The second S level of four bosons on a centre of charge 4, by projecting the repulsion

Four identical spinless bosons of unit mass and charge −1 move around a fixed charge Z = 4. In the continuum and in atomic units, H = Σᵢ(pᵢ²/2 − 4/rᵢ) + Σᵢ<ⱼ 1/rᵢⱼ. The sector S has L = 0 and even parity, with multiplets at E₁ ≤ E₂ ≤ …. Enclose E₂.

Bounds and ranges are rounded outwards (lower ends down, upper ends up), with the blocks' levels rounded down. The shares kept and each step's gap come from the printed numbers.

Without repulsion the orbitals lie at −8/n², and S begins with 1s⁴ at −32; 1s³2s at −26; 1s³3s at −24.889. So E₂ ≥ −26. As Z → ∞ the second level becomes 1s³2s. The hydrogenic Slater integrals of 1s³2s, in units of Z, are F⁰ = 5/8 for 1s²; F⁰ = 17/81, G⁰ = 16/729 for 1s2s.

For a projector P on pair functions, Cauchy–Schwarz gives 1/r₁₂ ≥ P(P r₁₂ P)⁻¹P (Bazley). With a single function this replaces ⟨1/r₁₂⟩ by 1/⟨r₁₂⟩. At Z = 4 the six pairs of 1s³2s S are:
pair | number | ⟨1/r₁₂⟩ | ⟨r₁₂⟩ | share kept
1s² S | 3 | F⁰ = 2.500 | 0.5469 | 73%
1s2s S | 3 | F⁰ + G⁰ = 0.9273 | 1.543 | 70%
Summed over pairs, that keeps 7.43 of a repulsion of 10.3.

Let P cover all pairs from 1s–2s, so that a boson outside this set feels no repulsion. Lower all omitted orbitals of each l to the first of them, written for instance ≥3s (Fox). This comparison Hamiltonian splits into blocks. The inner block, with all four in the set, has five states, starting at −20.954 and −18.220. The others have infinitely degenerate levels. Here are the lowest few, one for each symmetry of the core, which is named by its largest component:
1s³ S + ≥3s: −18.406 − 8/9 ≥ −19.295
1s² S + ≥2p, ≥2p: −14.123 − 8/4 − 8/4 ≥ −18.123
The first undercuts −18.220, so E₂ ≥ −19.295.

Next we add hydrogenic shells or compact orbitals r^(l+j) exp(−8r), j = 0, 1, …, whose one-boson levels are also replaced by lower bounds. Compact (1,1) means one s and one p in all. At each step E₂ lies above the lesser of the two block columns, and below full CI in the same orbitals, all verified in interval arithmetic. Gaps are relative to 8.525, the best CI energy's rise above −26, and times leave out the integrals and the other moves.
step | added | states | inner block's second level | lowest other block | CI | gap | seconds | other moves tried, and their gaps
1 | 1s–2s | 5 | −18.220 | S + ≥3s at −19.295 | −15.270 | 47% | 0.09 | –
2 | 3s–4s | 35 | −18.571 | S + ≥5s at −18.690 | −17.198 | 18% | 0.02 | compact (1,1): 35%
3 | compact (1,1) | 86 | −17.962 | S + ≥5s at −18.085 | −17.316 | 9.0% | 0.03 | 5s–6s: 16%
4 | compact (2,2,1) | 247 | −17.696 | S + ≥5s at −17.823 | −17.428 | 4.6% | 0.1 | 5s–6s: 7.4%
5 | 5s–6s, 2p | 672 | −17.681 | S + ≥7s at −17.659 | −17.435 | 2.9% | 0.2 | compact (3,3,2,1): 3.2%
6 | compact (3,3,2,1) | 1642 | −17.596 | S + ≥7s at −17.577 | −17.465 | 1.5% | 0.5 | 7s: 2.9%; 3p: 2.8%
7 | compact (5,4,3,2) | 4398 | −17.564 | S + ≥7s at −17.547 | −17.473 | 1.1% | 0.8 | 7s: 1.5%; 3p: 1.5%
8 | compact (7,6,5,4,3) | 23406 | −17.536 | S + ≥7s at −17.520 | −17.475 | 0.72% | 3.8 | 7s: 1.1%; 3p: 1.0%
9 | 3p | 26663 | −17.535 | S + ≥7s at −17.520 | −17.475 | 0.70% | 4.3 | 7s: 0.72%
Step 2 moves the limiting block's ≥3s to ≥5s, worth 8(1/9 − 1/25) = 0.569, and the bound, now set by S + ≥5s, gains 0.605. Step 5 moves the limiting block's ≥5s to ≥7s, worth 8(1/25 − 1/49) = 0.157, and the bound, now set by the inner block, gains 0.142. Thus −17.535 ≤ E₂ ≤ −17.475, from step 9.

These diagnostics are uncertified, and use unrounded values. The last CI state's repulsion of 6.79 comes mainly from the pair symmetries below. The fourth column is the share that the projection misses in each step's own CI state, or a dash if that has no such pairs. The last is how far the second inner level, whichever state that then is, falls if this symmetry's repulsion is dropped.
symmetry | pairs | repulsion | missed at steps 1–9 | fall
S | 5.99 | 6.78 | 25%, 17%, 4.9%, 2.4%, 2.3%, 1.6%, 1.3%, 0.86%, 0.84% | 8.47
P° | 0.01 | 0.0164 | –, –, 18%, 6.2%, 5.8%, 3.1%, 2.4%, 1.5%, 1.5% | 0.0232
In all 0.057 is missed, 99.5% of it in S pairs, against a last gap of 0.060. Traces aside, the CI state (in brackets, the inner block's) has 3.993 (3.993) s and 0.007 (0.006) p bosons, and in unscreened orbitals it includes 64% (64%) 1s³3s, 12% (12%) 1s³4s, 11% (12%) 1s³2s and 3.5% (3.3%) 1s²2s3s.

The S continuum starts at the lowest S level of three bosons, which a separate calculation puts in [−17.300, −17.299]. So E₂ is bound by 0.175 to 0.236. Step 9's other eigenvalues put E₁ in [−19.364, −19.271]. With the inner block's next level in place of its second, the best step gives only E₃ ≥ −17.520, which proves no gap above E₂.

Beyond first order, Δ = E₂ + (13/8)Z² − 2.57047Z lies in [−1.817, −1.756]. Projection and CI at other charges give:
Z = 6 (1s–4s, 2p + 25 compact): E₂ in [−44.960, −44.843], Δ in [−1.883, −1.765]
Z = 10 (1s–4s, 2p + 25 compact): E₂ in [−138.808, −138.562], Δ in [−2.013, −1.766]